Ising model on the lattice of corner-sharing octahedra, with J₁, J₂, J₂′ and J₄′

The infinite lattice of corner-sharing octahedra consists of the integer points (x, y, z) with exactly one odd coordinate, with metric R² = x² + y² + z². Each site has a spin σ = ±1, and H = Σ J σᵢσⱼ, counting each pair once, with couplings labelled by symmetry class.

class | R² | example | pairs per site
1 | 2 | (1,0,0) to (0,1,0) | 4
2 | 4 | (0,1,0) to (2,1,0), ends share 2 class-1 neighbours | 2
2′ | 4 | (−1,0,0) to (1,0,0), ends share 4 class-1 neighbours | 1
4′ | 8 | (0,0,1) to (2,2,1), no site at its midpoint | 2

Bound the ground-state energy per site, E₀, for (J₁, J₂, J₂′, J₄′) = (6, 3, 1, 1), (6, 4, −1, −3), (3, 1, −1, 1), (−5, 5, 1, 1) and (−5, 4, 3, 3).

With spatial averages C = ⟨σᵢσⱼ⟩, the energy per site is E = 4J₁C₁ + 2J₂C₂ + J₂′C₂′ + 2J₄′C₄′. An inequality that holds in every state of a small cluster can be averaged over all the cluster's symmetry images. That makes it a linear constraint on these moments in any configuration, periodic or not. Below, a, b, c, … are the values on a cluster's sites, in order, and brackets give the classes of their pairs. Each step adds a constraint that the last optimum violates, and minimizes E again. The steps were picked from a wider search, with the final certificate known.

For (6, 3, 1, 1), E = 24C₁ + 6C₂ + C₂′ + 2C₄′. Term by term, E ≥ −33 at the moments (C₁, C₂, C₂′, C₄′) = (−1, −1, −1, −1).
On the equilateral triangle a (1,0,0), b (0,1,0), c (0,0,1) [all pairs in class 1], ⟨(a+b+c)²⟩ = 3 + 6C₁ ≥ 1, as the sum is odd, so L₁ = 1 + 3C₁ ≥ 0. It was −2 at the last optimum; now linear programming gives E ≥ −17 at (−1/3, −1, −1, −1).
On the right triangle a (1,0,0), b (1,2,0), c (1,0,2) [ab, ac in class 2; bc in 4′], (a+b+c)² ≥ 1 gives L₂ = 1 + 2C₂ + C₄′ ≥ 0. It was −2; now E ≥ −13 at (−1/3, −1, −1, 1).
On (1,0,0), (0,1,0), (2,1,0) [ab, ac in 1; bc in 2], (a+b+c)² ≥ 1 gives L₃ = 1 + 2C₁ + C₂ ≥ 0. It was −2/3; now E ≥ −35/3 at (−1/3, −1/3, −1, −1/3).
On (−1,0,0), (1,0,0), (0,1,0) [ac, bc in 1; ab in 2′], (a+b+c)² ≥ 1 gives L₄ = 1 + 2C₁ + C₂′ ≥ 0. It was −2/3; now E ≥ −11 at (−1/3, −1/3, −1/3, −1/3).
On a (0,−1,0), b (−1,0,0), c (1,0,0), d (0,1,0), e (0,0,1) [ab, ac, ae, bd, be, cd, ce, de in 1; ad, bc in 2′], ⟨(a+b+c+d+e)²⟩ = 5 + 16C₁ + 4C₂′ ≥ 1, so L₅ = 1 + 4C₁ + C₂′ ≥ 0. It was −2/3; now E ≥ −31/3 at (−1/3, −1/3, 1/3, −1/3).
The certificate is E + 31/3 = (16/3)L₁ + 2L₂ + 2L₃ + L₅, in which no term is negative. From above, a search of periodic cells suggests σ = −1 only at (0,1,0), (1,2,0), (0,0,1), (1,2,2), (0,3,2), (0,0,3), with periods (2,0,2), (2,0,−2), (0,4,0) (12-site cell). Per cell 32 of 48, 16 of 24, 4 of 12 and 16 of 24 pairs are antiparallel, which matches the optimum, so E₀ = −31/3.
Relative to the ordering energy (a uniformly random configuration’s energy minus this one’s), 31/3, the gap went 219%, 65%, 26%, 13%, 6.5%, 0, and dropping one constraint reopens it to 26% (L₁), 13% (L₂), 13% (L₃) or 6.5% (L₅). For general couplings the multipliers are (4J₁ − 4J₂ − 4J₂′ + 8J₄′)/3 on L₁, 2J₄′ on L₂, 2J₂ − 4J₄′ on L₃ and J₂′ on L₅. Varying J₂ alone, the proof holds for 2 ≤ J₂ ≤ 7. Below 2 the structure is beaten by σ = −1 only at (0,1,0), (0,3,0), (0,0,1), (1,0,2), (1,2,2), (0,2,3), with periods (2,0,0), (0,4,0), (0,0,4) (12-site cell), with moments (−1/3, 0, 1/3, −1). Above 7 it is beaten by σ = −1 only where x − y + z ≡ 1 mod 4 (6-site cell), with moments (0, −1, −1, 1).

For (6, 4, −1, −3), E = 24C₁ + 8C₂ − C₂′ − 6C₄′. With L₁ to L₅, E ≥ −53/3 at (−1/3, −1/3, 1, 1).
On a (1,0,0), b (0,1,0), c (2,1,0), d (0,0,1), e (0,2,1), f (2,1,2) [ab, ac, ad, bd, be in 1; bc, cf, de in 2; ae, af, cd, ce, df, ef in a further class 3, with R² = 6; bf in 4′], ⟨(a+2b+c+d+e−f)²⟩ = 9 + 16C₁ + 4C₂ − 4C₄′ ≥ 1, so L₆ = 2 + 4C₁ + C₂ − C₄′ ≥ 0. It was −2/3; now E ≥ −15 at (0, −1, 1, 1).
The certificate is E + 15 = 4L₃ + 4L₆ + (1 − C₂′) + 2(1 − C₄′). Take σ = −1 only at (1,0,0), (3,0,0), (0,1,0), (0,3,0), (0,0,1), (0,0,3), with periods (2,2,2), (2,−2,2), (−2,2,2) (12-site cell). Per cell 24 of 48, 24 of 24, 0 of 12 and 0 of 24 pairs are antiparallel, which matches the optimum, so E₀ = −15.
Relative to the ordering energy, 15, the gap went 18%, 0, and dropping one constraint reopens it to 18% (L₆). Dropping just L₃ costs nothing. For general couplings the multipliers are 4J₂ − 2J₁ on L₃, 2J₁ − 2J₂ on L₆, −J₂′ on (1 − C₂′) and 2J₂ − 2J₁ − 2J₄′ on (1 − C₄′). Varying J₂′ alone, the proof holds for J₂′ ≤ 0. Above 0 the structure is beaten by σ = −1 only where x − y + z ≡ 1 mod 4 (6-site cell), with moments (0, −1, −1, 1).

For (3, 1, −1, 1), E = 12C₁ + 2C₂ − C₂′ + 2C₄′. With L₁ to L₆, E ≥ −7 at (−1/3, 0, 1, −1).
The certificate is E + 7 = 4L₁ + L₂ + (1 − C₂′) + (1 + C₄′). Take σ = −1 only at (0,1,0), (1,2,0), (0,3,0), (0,0,1), (1,2,2), (0,0,3), with periods (2,0,0), (0,4,0), (0,0,4) (12-site cell). Per cell 32 of 48, 12 of 24, 0 of 12 and 24 of 24 pairs are antiparallel, which matches the optimum, so E₀ = −7.
Relative to the ordering energy, 7, dropping one constraint reopens the gap to 29% (L₁) or 9.5% (L₂). The simpler choice of σ = −1 only at (1,0,0), (0,1,0), (0,1,2), with periods (2,0,0), (0,2,2), (0,2,−2) (6-site cell) has moments (−1/3, 1/3, 1, 1), so the certificate's nonzero terms are L₂ = 8/3 and 1 + C₄′ = 2, and it lies 8/3 + 2 = 14/3 above the lower bound.

For (−5, 5, 1, 1), E = −20C₁ + 10C₂ + C₂′ + 2C₄′. With L₁ to L₆, E ≥ −29 at (1, −1, −1, 1).
On the sites of L₃, (b+c−a)² ≥ 1 gives L₇ = 1 − 2C₁ + C₂ ≥ 0. It was −2; now E ≥ −13 at (1, 1, −1, −1).
On the sites of L₄, (a+b−c)² ≥ 1 gives L₈ = 1 − 2C₁ + C₂′ ≥ 0. It was −2; now E ≥ −12 at (1/2, 0, 0, −1).
On a (0,2,1), b (0,1,0), c (1,0,0), d (2,0,1) [ab, bc, cd in 1; da in 4′], one of a = b, b = c, c = d, d ≠ a must fail. Their failure rates obey 3(1 − C₁)/2 + (1 + C₄′)/2 ≥ 1, or L₉ = 2 − 3C₁ + C₄′ ≥ 0. It was −1/2; now E ≥ −81/7 at (3/7, −1/7, −1/7, −5/7).
On (1,0,0), (2,1,0), (0,0,1) [ab, ac in 1; bc in 3], (b+c−a)² ≥ 1 gives 1 − 2C₁ + C₃ ≥ 0. On a (1,0,0), b (2,1,0), c (1,2,0), d (0,0,1), e (1,0,2) [ab, ad, bc, de in 1; ac, ae in 2; bd, be, cd in 3; ce in 4′], ⟨(a−b+c−d+e)²⟩ = 5 − 8C₁ + 4C₂ + 2C₄′ − 2C₃ ≥ 1, so 2 − 4C₁ + 2C₂ + C₄′ − C₃ ≥ 0. Adding these two cancels C₃ and leaves L₁₀ = 3 − 6C₁ + 2C₂ + C₄′ ≥ 0. It was −4/7; now E ≥ −11 at (1/3, −1/3, −1/3, −1/3).
On a (2,0,−1), b (0,−1,0), c (1,0,0), d (0,1,0), e (2,0,1) [ac, bc, cd, ce in 1; ae, bd in 2′; ab, ad, be, de in 3], ⟨(a+b−c+d+e)²⟩ = 5 − 8C₁ + 4C₂′ + 8C₃ ≥ 1, so 1 − 2C₁ + C₂′ + 2C₃ ≥ 0. On a (1,0,0), b (1,2,0), c (0,0,1), d (2,0,1), e (0,2,1), f (2,2,1), g (1,0,2) [ac, ad, be, bf, cg, dg in 1; ab, ag, cd, ce, df, ef in 2; ae, af, bc, bd, eg, fg in 3; bg, cf, de in 4′], ⟨(c+d+e+f−a−b−g)²⟩ = 7 − 12C₁ + 12C₂ + 6C₄′ − 12C₃ ≥ 1, so 1 − 2C₁ + 2C₂ + C₄′ − 2C₃ ≥ 0. Adding these two cancels C₃ and leaves L₁₁ = 2 − 4C₁ + 2C₂ + C₂′ + C₄′ ≥ 0. It was −2/3; now E ≥ −31/3 at (1/3, −1/3, 1/3, −1/3).
The certificate is E + 31/3 = (1/3)L₂ + 6L₇ + (2/3)L₁₀ + L₁₁. Take σ = −1 only at (1,0,0), (0,1,0), (0,0,1), (1,0,2), (0,3,2), (0,0,3), with periods (2,0,2), (2,0,−2), (0,4,0) (12-site cell). Per cell 16 of 48, 16 of 24, 4 of 12 and 16 of 24 pairs are antiparallel, which matches the optimum, so E₀ = −31/3.
Relative to the ordering energy, 31/3, the gap went 181%, 26%, 16%, 12%, 6.5%, 0, and dropping one constraint reopens it to 6.5% (L₂), 39% (L₇), 3.7% (L₁₀) or 6.5% (L₁₁). As C₄′ = −1/3 + (1/3)L₂ − 2L₇ + (2/3)L₁₀, any configuration within ε of E₀ has −1/3 − (1/3)ε ≤ C₄′ ≤ −1/3 + ε.

For (−5, 4, 3, 3), E = −20C₁ + 8C₂ + 3C₂′ + 6C₄′. With L₁ to L₁₁, E ≥ −35/3 at (1/3, 0, 1/3, −1).
The certificate is E + 35/3 = (2/3)L₂ + 2L₉ + (1/3)L₁₀ + 3L₁₁. Take σ = −1 only at (1,0,0), (0,1,0), (0,0,1), (1,0,2), (0,3,2), (0,0,3), with periods (2,0,0), (0,4,0), (0,0,4) (12-site cell). Per cell 16 of 48, 12 of 24, 4 of 12 and 24 of 24 pairs are antiparallel, which matches the optimum, so E₀ = −35/3.
Relative to the ordering energy, 35/3, dropping one constraint reopens the gap to 2.9% (L₉), 1.6% (L₁₀) or 17% (L₁₁). Dropping just L₂ costs nothing. The simpler choice of σ = −1 only where x − y + z ≡ 1 mod 4 (6-site cell) has moments (0, −1, −1, 1), so the certificate's nonzero terms are L₉ = 3 and L₁₀ = 2, and it lies 2·3 + (1/3)·2 = 20/3 above the lower bound.

The searches whose results were kept took 1 s.